8 repelling beads joined by 10 springs into two beads bridged by strands of 1, 2, 2 and 5 springs

Classical beads a to h move in three dimensions. Each of the springs ab, ac, ad, ah, bc, bd, be, ef, fg, gh has the energy r²/2, and each of the 28 pairs of beads adds 1/r, r being their distance. Springs can cross. Enclose the lowest energy E₀.

Bounds are rounded outwards (lower ones down, upper ones up), the best c down, and energies in other dimensions up. Gaps come from the printed bounds.

For any w > 0, 1/r ≥ m(w) − wr²/2 with m = (3/2)w^(1/3), and equality at w = 1/r³. Giving each pair a weight w leaves Σ m(w) plus a quadratic form in the positions, with the matrix Ω = L − L(w), where L is the springs' graph Laplacian and L(w) that of the weights. So Ω ⪰ 0 proves E₀ ≥ Σ m(w).

Equal weights. The degrees are 4, 4, 2, 2, 2, 2, 2, 2, and det(λ − L) = λ(λ − 2)(λ³ − 8λ² + 17λ − 8)(λ³ − 10λ² + 29λ − 22). Its lowest nonzero root, 0.6571, must cover the eigenvalue 8w of L(w), so w = 0.08213 (rounded down) and E₀ ≥ 18.25.

Paths. There are 10, 11, 7 pairs at graph distances D = 1, 2, 3. Try w = c/D³. By Cauchy–Schwarz a pair's r² is at most D times the sum of r² along a shortest path, so it loads each spring there by c/D², shared equally among such paths. The loads, divided by c, are
ah be: 1 + 4/4 + (7/2)/9 = 2.3889
ef gh: 1 + 2/4 + (7/2)/9 = 1.8889
ab fg: 1 + 2/4 + (3/2)/9 = 1.6667
ac ad bc bd: 1 + (3/2)/4 + 1/9 = 1.4861
Loads up to 1 keep Ω ⪰ 0, so c ≈ 0.4186. The unrounded c gives m ≈ 1.1221, 0.5610, 0.3740 and E₀ ≥ 20.01. Testing Ω directly allows c = 0.5467, for 21.87.

Free weights. E is convex in the Gram matrix of the beads, so its minimum in 7 dimensions is easy to find, and its unrounded distances give the best w, here rounded down.
pairs | D | r | w | m
ab | 1 | 1.093 | 0.765 | 1.371866
ac ad bc bd | 1 | 1.157 | 0.645 | 1.296018
ah be | 1 | 1.449 | 0.328 | 1.034465
ef gh | 1 | 1.272 | 0.485 | 1.178524
fg | 1 | 1.231 | 0.535 | 1.217706
ae bh | 2 | 2.160 | 0.0992 | 0.694377
ag bf | 2 | 2.452 | 0.0678 | 0.611647
cd | 2 | 1.578 | 0.254 | 0.949954
ce ch de dh | 2 | 2.411 | 0.0713 | 0.621996
eg fh | 2 | 2.123 | 0.104 | 0.705400
af bg | 3 | 2.712 | 0.0501 | 0.552973
cf cg df dg | 3 | 3.255 | 0.029 | 0.460848
eh | 3 | 2.345 | 0.0775 | 0.639526
Ω has the diagonal 1.4, 1.4, 0.255, 0.255, 0.764, 0.7, 0.7, 0.764, and exact elimination finds only the positive pivots 1.40, 1.36, 0.04, 0.003, 0.163, 0.005, 0.005. So E₀ ≥ 23.2492. Weights of 14 digits (<0.01 s) give 23.257520, and with the best of 150 descents in 3D,
23.257520 ≤ E₀ ≤ 23.257521.

Relative to the upper bound, the gap is 22% with equal weights, 14% with paths, 6.0% with the best c and under 0.0001% with free weights. The relaxed optimum spans 3 dimensions (numerically), with Σx² = 11.4, 4.11, 1.25 along its principal axes. The best energies found in 1D (27.9332) and in 2D (23.6696) obey the same bound.